Anticommutation bounds for the Kitaev model in a field on a pair of 4-rings joined by one bond

With Pauli matrices X, Y, Z on 8 sites, H is the sum of
−3XᵢXⱼ on i–j = 1–5, 2–3, 7–8
−2YᵢYⱼ on i–j = 1–4, 5–8, 6–7
−2ZᵢZⱼ on i–j = 1–2, 3–4, 5–6
−Zᵢ on every site
Bound its lowest eigenvalue E₀.

Bounds, including those on the stars' eigenvalues, are rounded outwards (lower ones down, upper ones up). Percentages come from the printed bounds.

The 17 terms alone give E₀ ≥ −3×3 − 6×2 − 8×1 = −29. If strings P anticommute in pairs, (Σ cP)² = Σ c². Split H into such groups, and add up their minima:
  −3X₁X₅ − 2Y₅Y₈ − 2Z₅Z₆ ≥ −√17
  −3X₂X₃ − 2Z₃Z₄ ≥ −√13
  −3X₇X₈ − 2Y₆Y₇ − Z₇ ≥ −√14
  −2Y₁Y₄ − 2Z₁Z₂ ≥ −√8
  the 7 terms left, one by one, ≥ −7
So E₀ ≥ −√17 − √13 − √14 − √8 − 7×1 ≥ −21.299.

Halving some terms between two groups does better:
  −1.5X₁X₅ − Y₁Y₄ − 2Z₁Z₂ ≥ −√7.25
  −1.5X₁X₅ − Y₅Y₈ − 2Z₅Z₆ ≥ −√7.25
  −1.5X₂X₃ − 2Z₃Z₄ ≥ −2.5
  −1.5X₂X₃ − Z₃ ≥ −√3.25
  −1.5X₇X₈ − Y₅Y₈ − Z₈ ≥ −√4.25
  −1.5X₇X₈ − Y₆Y₇ − Z₇ ≥ −√4.25
  −Y₁Y₄ − Z₄ ≥ −√2
  −Y₆Y₇ − Z₆ ≥ −√2
  −Z₁ ≥ −1
  −Z₂ ≥ −1
  −Z₅ ≥ −1
So E₀ ≥ −2×√7.25 − 2.5 − √3.25 − 2×√4.25 − 2×√2 − 3×1 ≥ −19.640.

Or split H into stars, each with the field on a site and half of each of its bonds. Their lowest eigenvalues are at least −2.693 for {1,5}, −2.501 for {2,3}, −2.237 for {4,6} and −2.062 for {7,8}, so E₀ ≥ −18.986.

From above, take a stabilizer state with Z₁ = Z₂ = Z₃ = Z₄ = Z₅ = Z₆ = X₇X₈ = +1. Then Z₁Z₂ = Z₁·Z₂ = +1, Z₃Z₄ = Z₃·Z₄ = +1 and Z₅Z₆ = Z₅·Z₆ = +1. The other 7 terms average 0, as each anticommutes with one of these (X₁X₅ with Z₁, X₂X₃ with Z₂, Y₁Y₄ with Z₁, Y₅Y₈ with Z₅, Y₆Y₇ with Z₆, Z₇ with X₇X₈, Z₈ with X₇X₈). So E₀ ≤ −3 − 3×2 − 6×1 = −15.

Diagonalization certifies −18.09003 ≤ E₀ ≤ −18.09002. Relative to that upper bound, the groups are 8.6% off, the stars 5.0% and the stabilizer state 17%. A moment bound minimizes ⟨H⟩ requiring only ⟨O†O⟩ ≥ 0, for O in the span of 1 and:
  the 24 single Paulis (68 moments after symmetry): E₀ ≥ −21.875, 21% off
  the 17 terms, knowing only which anticommute (Lovász): E₀ ≥ −18.753, 3.7% off
  the terms, with their true products (120 moments): E₀ ≥ −18.410, 1.8% off
  + all strings on a site or bond (550 moments, 0.2 s): E₀ ≥ −18.0981, 0.045% off
  + products of touching terms (662 moments, 0.3 s): E₀ ≥ −18.09099, 0.0054% off
  + products of any two terms (1694 moments, 3 s): E₀ ≥ −18.09003, <0.001% off

Uncertified means of each type of term:
term | Lovász | last relaxation | a ground state
XX | 0.577 | 0.551 | 0.551
YY | 0.450 | 0.348 | 0.348
ZZ | 0.814 | 0.791 | 0.791
Z | 0.748 | 0.788 | 0.788